Spin conditions in density-matrix bounds: p-benzyne (C₆H₄) with C2–H1 at 2.2 Å, (4e, 4o)

The model geometry, chosen for the triplet, is planar D2h, with these bond lengths in Å: C1–C2, C1–C6, C3–C4, C4–C5 1.38; C2–C3, C5–C6 1.41; C2–H1, C3–H2, C5–H3, C6–H4 1.09. Angles: C6–C1–C2 127°, H1–C2–C1 122°. From there C2–H1 is set to 2.2 Å, the pieces moving rigidly. H is the Coulomb Hamiltonian of 4 electrons in the 4 natural orbitals of a CASSCF/6-31G solution, averaged equally over ³A′ and ¹A′, with 18 inner orbitals (15 a′, 3 a″) kept full. This finite model is defined by its integrals in double precision, and its lower bounds say nothing about the continuum.

Orbitals (Cs labels; main atomic weights):
1 (a′): σ(C2–H1); H1 1s 41%, C2 2p 40%
2 (a′): nonbonding; C4 2p 41%, C1 2p 37%
3 (a′): nonbonding; C4 2p 34%, C1 2p 28%, H1 1s 14%
4 (a′): σ*(C2–H1); H1 1s 40%, C2 2p 35%

The determinant Φ with occupations |2110⟩ and unpaired spins up lies at −229.1067 hartree. E is H's lowest triplet eigenvalue, in millihartree (mEh) from there, and −E will be called the correlation energy. How much does each way of imposing the spin tighten the lower bound, and can the bounds order the triplet and the singlet of this H?

Energy bounds are rounded outwards (lower ones down, upper ones up). The gaps and percentages that follow come from the printed numbers, and are rounded up where marked ≤.

⟨H⟩ is linear in the one- and two-electron density matrices (the moments), so its minimum under conditions that every state obeys is a lower bound, here certified in interval arithmetic. The minimizing moments are called the optimum. With annihilators a, occupations n = a†a and their total N, ⟨B†B⟩ ≥ 0 for any linear combination B of monomials aa (D), a†a† (Q) or a†a (G). For aaa (T1) or a†aa (T2), the three-electron terms cancel in ⟨B†B + BB†⟩ ≥ 0. T2′ is ⟨B†B + CC†⟩ ≥ 0, where C is of type a†aa and B adds single annihilators to it.

Full CI (15 ³A′ functions) gives a state Ψ with the leading weights |2110⟩ 0.792, |0112⟩ 0.105, |1111⟩ 0.075, |0121⟩ 0.0088, |1201⟩ 0.0064, |1021⟩ 0.0053 and occupations 1.679, 1.002, 1.002, 0.317. Ψ proves E ≤ −88.896 and is numerically exact, so a lower bound's gap to that is its own slack. The lowest singlet (¹A′, led by |2200⟩ 0.453, |2020⟩ 0.342) is at most −86.732 and the lowest quintet (⁵A′, led by |1111⟩ 1.00) is at most −17.4.

With only ⟨X(N − 4)⟩ = 0, for X = 1 or a†a, every spin is admitted. ⟨X(S_z − 1)⟩ = 0 admits every S ≥ 1. ⟨S²⟩ = 2 on spin-averaged moments admits mixtures, such as 2/3 singlet and 1/3 quintet (2/3×0 + 1/3×6 = 2). Those trial states give 2/3×(−86.732) + 1/3×(−17.4) ≈ −63.6, which is above E, so this mixture does no harm. One can also fix ⟨S²⟩ together with any S_z of the triplet. In the top component, S_z = 1, which is Ψ's and has 3 ↑ and 1 ↓ electrons, ⟨S₋S₊⟩ = 2 − 1×2 = 0, so ⟨XS₊⟩ = 0 as well.

Lower bounds on E, with gaps over the correlation energy:
imposed | moments | DQG | DQG+T1 | DQG+T1+T2′ | seconds | ⟨S²⟩ at DQG
no spin | 86 | −93.14 (4.8%) | −90.422 (1.7%) | −88.897 (≤ 0.0012%) | 0.06/0.08/0.2 | 1.49
S², averaged | 86 | −92.33 (3.9%) | −88.956 (0.067%) | −88.897 (≤ 0.0012%) | 0.06/0.08/0.2 | 2.00
S_z = 1 alone | 198 | −88.897 (≤ 0.0012%) | −88.897 (≤ 0.0012%) | −88.897 (≤ 0.0012%) | 0.1/0.1/0.4 | 2.00
S², S_z = 0 | 198 | −91.93 (3.4%) | −88.897 (≤ 0.0012%) | −88.897 (≤ 0.0012%) | 0.1/0.1/0.5 | 2.00
S², S_z = 1, S₊ | 198 | −88.897 (≤ 0.0012%) | −88.897 (≤ 0.0012%) | −88.897 (≤ 0.0012%) | 0.1/0.2/0.5 | 2.00

The top component closes 99.97% of the averaged DQG gap.

With averaged moments, the DQG optimum violates T1, for example on orbitals 1 [σ(C2–H1)], 2, 3 [nonbonding] and 4 [σ*(C2–H1)]. Take B₁ = a₄↑a₂↑a₁↑ and B₂ = a₄↑a₃↑a₁↑ (braces are anticommutators).
rounded mean of | averaged Ψ | DQG
{B₁†, B₁} = n₁↑n₂↑n₄↑ + (1−n₁↑)(1−n₂↑)(1−n₄↑) = 1 − n₁↑ − n₂↑ − n₄↑ + n₁↑n₂↑ + n₁↑n₄↑ + n₂↑n₄↑ | 0.025 | 0.020
{B₂†, B₂} = n₁↑n₃↑n₄↑ + (1−n₁↑)(1−n₃↑)(1−n₄↑) | 0.014 | 0.003
{B₁†, B₂} = [n₁↑n₄↑ − (1−n₁↑)(1−n₄↑)]a†₂↑a₃↑ = −(1 − n₁↑ − n₄↑)a†₂↑a₃↑ | −0.015 | −0.022
In the last column the cross term's size exceeds the Cauchy–Schwarz limit √(0.020×0.003) = 0.008. For B = B₁ + B₂, ⟨B†B + BB†⟩ = 0.020 + 0.003 − 2×0.022 = −0.021, against 0.009 in the averaged Ψ.

With averaged moments, the DQG optimum violates T2, for example on orbitals 1 [σ(C2–H1)], 2, 3 [nonbonding] and 4 [σ*(C2–H1)]. Take B₁ = a†₂↓a₄↑a₁↑ and B₂ = a†₃↓a₄↑a₁↑.
rounded mean of | averaged Ψ | DQG
{B₁†, B₁} = n₁↑(1−n₂↓)n₄↑ + (1−n₁↑)n₂↓(1−n₄↑) = n₂↓ − n₁↑n₂↓ + n₁↑n₄↑ − n₂↓n₄↑ | 0.026 | 0.024
{B₂†, B₂} = n₁↑(1−n₃↓)n₄↑ + (1−n₁↑)n₃↓(1−n₄↑) | 0.021 | 0.005
{B₁†, B₂} = −[n₁↑n₄↑ − (1−n₁↑)(1−n₄↑)]a†₃↓a₂↓ = (1 − n₁↑ − n₄↑)a†₃↓a₂↓ | −0.013 | −0.021
In the last column the cross term's size exceeds the Cauchy–Schwarz limit √(0.024×0.005) = 0.011. For B = B₁ + B₂, ⟨B†B + BB†⟩ = 0.024 + 0.005 − 2×0.021 = −0.013, against 0.021 in the averaged Ψ.

The singlet is bounded with averaged moments and ⟨S²⟩ = 0. With the top component's bounds and the two trial energies, that encloses its height above the triplet.
conditions | singlet ≥ | at least | at most
DQG | −88.89 | −88.89 − (−88.896) = 0.006 | −86.732 − (−88.897) = 2.165
DQG+T1 | −86.739 | −86.739 − (−88.896) = 2.157 | −86.732 − (−88.897) = 2.165
DQG+T1+T2′ | −86.733 | −86.733 − (−88.896) = 2.163 | −86.732 − (−88.897) = 2.165
DQG proves that the triplet is the lower of the two in these orbitals, and the last rung pins the splitting to a width of 0.002, or 0.092% of the trial energies' difference.